Temple's bound for H₇⁶⁺ as a capped trigonal antiprism

Nuclei 1–3 (charge 1) are at height z = 2.4, 2.4 from the z axis, at azimuths 0°, 120° and 240°; nuclei 4–6 (charge 1) are at height z = −2.4, 2.4 from the z axis, at azimuths 60°, 180° and 300°; nucleus 7 (charge 1) is at (0,0,7.2). They are held fixed. An electron in ℝ³, at distances r₁, …, r₇ from them, has H = −½Δ − 1/r₁ − … − 1/r₇ in atomic units. We enclose its ground energy E from a trial function's mean ⟨H⟩ and variance σ².

Bounds are rounded outwards (lower ones down, upper ones up), and gaps come from the printed numbers. Each basis's ⟨H⟩ and Eckart's numerator are rounded up, and ρ and Eckart's denominator down.

The point group C₃v makes the sites within {1–3} and {4–6} equivalent. The distances, which the sums use unrounded, are
site | to 1 | to 2 | to 3 | to 4 | to 5 | to 6 | to 7 | others' charge/distance, summed | ⟨H⟩ in its 1s orbital
1 | 0 | 4.16 | 4.16 | 5.37 | 6.79 | 5.37 | 5.37 | 1.19 | −1.69
4 | 5.37 | 5.37 | 6.79 | 0 | 4.16 | 4.16 | 9.90 | 1.10 | −1.60
7 | 5.37 | 5.37 | 5.37 | 9.90 | 9.90 | 9.90 | 0 | 0.862 | −1.36

The ground state has no node, so the group leaves it unchanged, and all trial functions below are invariant too. If ρ is at most the next level of that symmetry, then ⟨(H−E)(H−ρ)⟩ ≥ 0, so E ≥ ⟨H⟩ − σ²/(ρ − ⟨H⟩) once ⟨H⟩ < ρ. Birman–Schwinger with N Sturmian shells on each of the 7 sites and a bounded tail certifies these floors under the first three such levels:
N | lowest | second | third | time
2 | −4.51 | −4.51 | −4.51 | 10 ms
4 | −2.44 | −2.44 | −2.43 | 10 ms
6 | −1.93 | −1.89 | −1.77 | 40 ms
8 | −1.86 | −1.78 | −1.54 | 90 ms
12 | −1.83 | −1.73 | −1.44 | 1.0 s
14 | −1.825 | −1.720 | −1.425 | 2.4 s
So take ρ = −1.72.

As a first trial function u, add up
e^(−0.06rᵢ²) + 10e^(−0.3rᵢ²) + 10e^(−2rᵢ²) for i = 1–3;
2e^(−0.3rᵢ²) + 2e^(−2rᵢ²) for i = 4–6;
e^(−0.3r₇²).
With T = −½Δ and V = T − H, normalized u has ⟨T⟩ = 0.3344, ⟨V⟩ = 2.0887, ‖Tu‖² = 0.565, 2⟨Tu,Vu⟩ = 2.323 and ⟨V²⟩ = 5.071. So ⟨H⟩ is in [−1.7544, −1.7543] and σ² = ‖Hu‖² − ⟨H⟩² ≈ 0.565 − 2.323 + 5.071 − 3.078, from unrounded integrals, is at most 0.235, which gives E ≥ −1.7544 − 0.235/0.0343 ≥ −8.61.

Now give each site Gaussians with exponents 0.015×2.5ʲ, j = 0–31 for s, 1–10 for p, 1–6 for d and 2–4 for f, and keep their combinations of that symmetry; the interval integrals take 9.4 s. Temple uses the Ritz vector, and Lehmann's bound is Temple's maximized over the basis, which grows in j or in angular momentum, whichever gives the smaller σ². The split is the percentage of σ² within 0.15 of a site, from 0.15 to 1.5, and beyond 1.5 (uncertified).
basis | size | ⟨H⟩ | σ² ≤ | split | Temple | Lehmann | its gap/(−E)
s, j≤3 | 12 | −1.719 | 0.205 | 32/48/20 | none | none | –
sp, j≤3 | 27 | −1.774 | 0.152 | 38/51/11 | −4.59 | −4.26 | 137%
sp, j≤6 | 51 | −1.814 | 0.145 | 84/13/3 | −3.36 | −2.97 | 64%
sp, j≤10 | 83 | −1.815 | 0.0349 | 86/2/12 | −2.19 | −2.15 | 18%
sp, j≤15 | 98 | −1.8159 | 0.00795 | 40/8/52 | −1.899 | −1.891 | 4.1%
spd, j≤15 | 140 | −1.8202 | 0.00334 | 91/1/8 | −1.854 | −1.853 | 1.8%
spd, j≤20 | 155 | −1.82020 | 0.000591 | 53/3/44 | −1.8261 | −1.8258 | 0.31%
spd, j≤25 | 170 | −1.82020 | 0.000315 | 11/7/82 | −1.8234 | −1.8230 | 0.15%
spdf, j≤25 | 200 | −1.820349 | 4.75×10⁻⁵ | 67/5/28 | −1.82083 | −1.82080 | 0.025%
spdf, j≤31 | 218 | −1.820349 | 1.82×10⁻⁵ | 14/13/73 | −1.82054 | −1.82052 | 0.0094%
In the last row Temple's bound is 1.82×10⁻⁵/0.100 ≈ 0.00018 under ⟨H⟩, and beats the Sturmian floor −1.825.

Raising the top exponent from 13970 to 1.4×10⁶ divides σ² by 5.7 and lifts Temple's bound by 0.028, while the unrounded ⟨H⟩ moves by 8×10⁻⁹. A missing cusp costs variance in proportion to (charge × ψ)² at the site. The best ψ has |ψ| = 0.25 at {1–3}, |ψ| = 0.079 at {4–6} and |ψ| = 0.012 at {7}, which, counting every site, predicts shares of 91%, 9% and <1%; within 0.15 of the sites, the row spd, j≤15 has 91%, 9% and <1%.

Leaving out some of the 218 functions moves the two unrounded bounds as follows:
left out | ⟨H⟩ rises by | Lehmann falls by
j>10 | 7.7×10⁻⁶ | 0.24
exponents up to 0.0375 | 2.8×10⁻⁶ | 5.0×10⁻⁵
p | 0.0052 | 0.089
d | 0.0020 | 0.024
f | 0.00014 | 0.0021
those on {1–3} | 0.060 | 0.077
those on {4–6} | 0.0045 | 0.0027
those on {7} | 5.8×10⁻⁵ | 0.00055

The second level's floor from N = 6, −1.89, is under E itself and can't serve as ρ. With ρ = −1.78 from N = 8, Temple's last gap would be 0.00045 in place of 0.00018. Lehmann's method with two levels under ρ = −1.43 gives E ≥ −1.82040. Its floor for the second level of this symmetry, with the second Ritz value, puts that level in [−1.711707, −1.711635], which is [0.10864, 0.10877] above E. By Eckart's inequality, at most (⟨H⟩ − E)/(ρ − E) ≤ 5.1×10⁻⁵/0.100 ≤ 0.00051 of the last Ritz vector's squared norm lies outside the true state. Altogether −1.8204 ≤ E ≤ −1.820349.